A sum of squares for the XXZ model on an open chain of four sites

Each site has a spin ½ with Pauli matrices X, Y, Z, and a string is a product of these. Enclose the lowest eigenvalue E₀ of
  (a) H = X₁X₂ + Y₁Y₂ + X₂X₃ + Y₂Y₃ + X₃X₄ + Y₃Y₄ + 2Z₁Z₂ + Z₂Z₃ + 2Z₃Z₄
  (b) H = −3X₁X₂ − 3Y₁Y₂ − 2X₂X₃ − 2Y₂Y₃ − 3X₃X₄ − 3Y₃Y₄ + 3Z₁Z₂ + Z₂Z₃ + 3Z₃Z₄

Bounds are rounded outwards (lower ones down, upper ones up). Unless stated otherwise, percentages come from the rounded numbers as printed.

(a) Giving each term its own lowest eigenvalue, E₀ ≥ −11. The aim is to write the energy as a constant plus squares A†A, whose means cannot be negative. H is unchanged by the site permutation (1 4)(2 3). Average the ground state over the group that this generates, and write ≃ between operators that then have equal means. Then H ≃ 2X₁X₂ + 2Y₁Y₂ + X₂X₃ + Y₂Y₃ + 4Z₁Z₂ + Z₂Z₃. In A†A, two strings with real coefficients leave a cross term only if they commute, and a relative factor i reverses that. Take
  A₁ = 3 − 2X₂X₃ + 10Z₂Z₃ + 9iX₁Y₂Z₃
    A₁†A₁ = 194 − 12X₂X₃ + 60Z₂Z₃ + 40Y₂Y₃ + 180X₁X₂
  A₂ = 1 + 6Y₂Y₃ − Z₂Z₃ + 6iY₂X₃Z₄
    A₂†A₂ = 74 + 12Y₂Y₃ − 2Z₂Z₃ + 12X₂X₃ + 72Z₃Z₄ ≃ 74 + 12Y₂Y₃ − 2Z₂Z₃ + 12X₂X₃ + 72Z₁Z₂
  A₃ = X₂X₃ − 4Y₂Y₃ + Z₂Z₃ − 4Y₂Y₄
    A₃² = 34 + 8Z₂Z₃ − 2Y₂Y₃ + 8X₂X₃ + 32Y₃Y₄ ≃ 34 + 8Z₂Z₃ − 2Y₂Y₃ + 8X₂X₃ + 32Y₁Y₂
Let W = A₁†A₁ + 5A₂†A₂ + 5A₃², and compare it with the energy term by term:
operator | coefficient in W | in 90H
X₁X₂ | 180 | 180
Y₁Y₂ | 5·32 = 160 | 180
X₂X₃ | −12 + 5·12 + 5·8 = 88 | 90
Y₂Y₃ | 40 + 5·12 + 5·(−2) = 90 | 90
Z₁Z₂ | 5·72 = 360 | 360
Z₂Z₃ | 60 + 5·(−2) + 5·8 = 90 | 90
1 | 194 + 5·74 + 5·34 = 734 | 0
So 90H ≃ W − 734 + 20Y₁Y₂ + 2X₂X₃. As ⟨W⟩ ≥ 0 and no string's mean exceeds 1 in size, E₀ ≥ (−734 − 20 − 2)/90 = −42/5 = −8.4.

For an upper bound, start from the state with X₁X₂ = Z₁Z₂ = X₃X₄ = Z₃Z₄ = −1. With c = cos θ and s = sin θ, U = exp(iθG/2) has U†PU = cP + i·sPG if P anticommutes with G. Apply U in turn for
  G = Z₂Y₃X₄, c₁ = 24/25, s₁ = 7/25
  G = X₂Y₃Z₄, c₂ = 40/41, s₂ = −9/41
  G = X₁Z₂Y₃, c₃ = 40/41, s₃ = −9/41
Only products of the fixed strings have nonzero means in the starting state, so ⟨X₁X₂⟩ = ⟨X₃X₄⟩ = −c₁c₃ + s₁s₂s₃ = −38793/42025, ⟨Y₁Y₂⟩ = ⟨Y₃Y₄⟩ = −c₁c₂ = −192/205, ⟨X₂X₃⟩ = s₂ = −9/41, ⟨Y₂Y₃⟩ = s₁s₂c₃ + c₁s₃ = −11376/42025, ⟨Z₁Z₂⟩ = ⟨Z₃Z₄⟩ = −c₂c₃ = −1600/1681, ⟨Z₂Z₃⟩ = −s₁c₃ − c₁s₂s₃ = −13424/42025. This gives ⟨H⟩ = −38793/42025 − 192/205 − 9/41 − 11376/42025 − 38793/42025 − 192/205 + 2·(−1600/1681) − 13424/42025 + 2·(−1600/1681) ≤ −8.3362.

Hence −8.4 ≤ E₀ ≤ −8.3362, a gap of 0.77% of the trial energy's depth below the spectrum's mean (at 0). Numerically (uncertified) E₀ ≈ −8.3456, so the lower bound has 85% of the slack. Of the unrounded lower bound's slack in the ground state, in shares rounded to add up, the squares in turn hold 15%, 9%, 20%, and the leftover terms 56%.

(b) Term by term, E₀ ≥ −23. Average as before. Then H ≃ −6X₁X₂ − 6Y₁Y₂ − 2X₂X₃ − 2Y₂Y₃ + 6Z₁Z₂ + Z₂Z₃. Take
  A₁ = 1 + 2X₂X₃ + 9Z₂Z₃ − 8iX₁Y₂Z₃
    A₁†A₁ = 150 + 4X₂X₃ + 18Z₂Z₃ − 36Y₂Y₃ − 144X₁X₂
  A₂ = 10 − 2X₂X₃ − 5Y₃Y₄ + 5Z₃Z₄
    A₂² = 154 − 40X₂X₃ − 100Y₃Y₄ + 100Z₃Z₄ + 50X₃X₄ ≃ 154 − 40X₂X₃ − 100Y₁Y₂ + 100Z₁Z₂ + 50X₁X₂
Let W = A₁†A₁ + A₂²:
operator | in W | in 18H
X₁X₂ | −144 + 50 = −94 | −108
Y₁Y₂ | −100 | −108
X₂X₃ | 4 − 40 = −36 | −36
Y₂Y₃ | −36 | −36
Z₁Z₂ | 100 | 108
Z₂Z₃ | 18 | 18
1 | 150 + 154 = 304 | 0
So 18H ≃ W − 304 − 14X₁X₂ − 8Y₁Y₂ + 8Z₁Z₂. Thus E₀ ≥ (−304 − 14 − 8 − 8)/18 = −167/9 ≥ −18.5556.

For an upper bound, start from the state with X₁X₂ = Y₁Y₂ = X₃X₄ = Y₃Y₄ = 1. Apply U in turn for
  G = Y₁Z₂X₃, c₁ = 40/41, s₁ = 9/41
  G = Y₂Z₃X₄, c₂ = 40/41, s₂ = −9/41
Then ⟨X₁X₂⟩ = ⟨X₃X₄⟩ = c₂ = 40/41, ⟨Y₁Y₂⟩ = ⟨Y₃Y₄⟩ = c₁ = 40/41, ⟨X₂X₃⟩ = s₁ = 9/41, ⟨Y₂Y₃⟩ = −s₂ = 9/41, ⟨Z₁Z₂⟩ = ⟨Z₃Z₄⟩ = −c₁c₂ = −1600/1681, ⟨Z₂Z₃⟩ = s₁s₂ = −81/1681. This gives ⟨H⟩ = −3·(40/41) − 3·(40/41) − 2·(9/41) − 2·(9/41) − 3·(40/41) − 3·(40/41) + 3·(−1600/1681) − 81/1681 + 3·(−1600/1681) ≤ −18.3444.

Hence −18.5556 ≤ E₀ ≤ −18.3444, a gap of 1.2% of the trial energy's depth below the spectrum's mean (at 0). Numerically E₀ ≈ −18.4164, so the lower bound has 66% of the slack. The squares hold 38%, 33%, and the leftover terms 29%.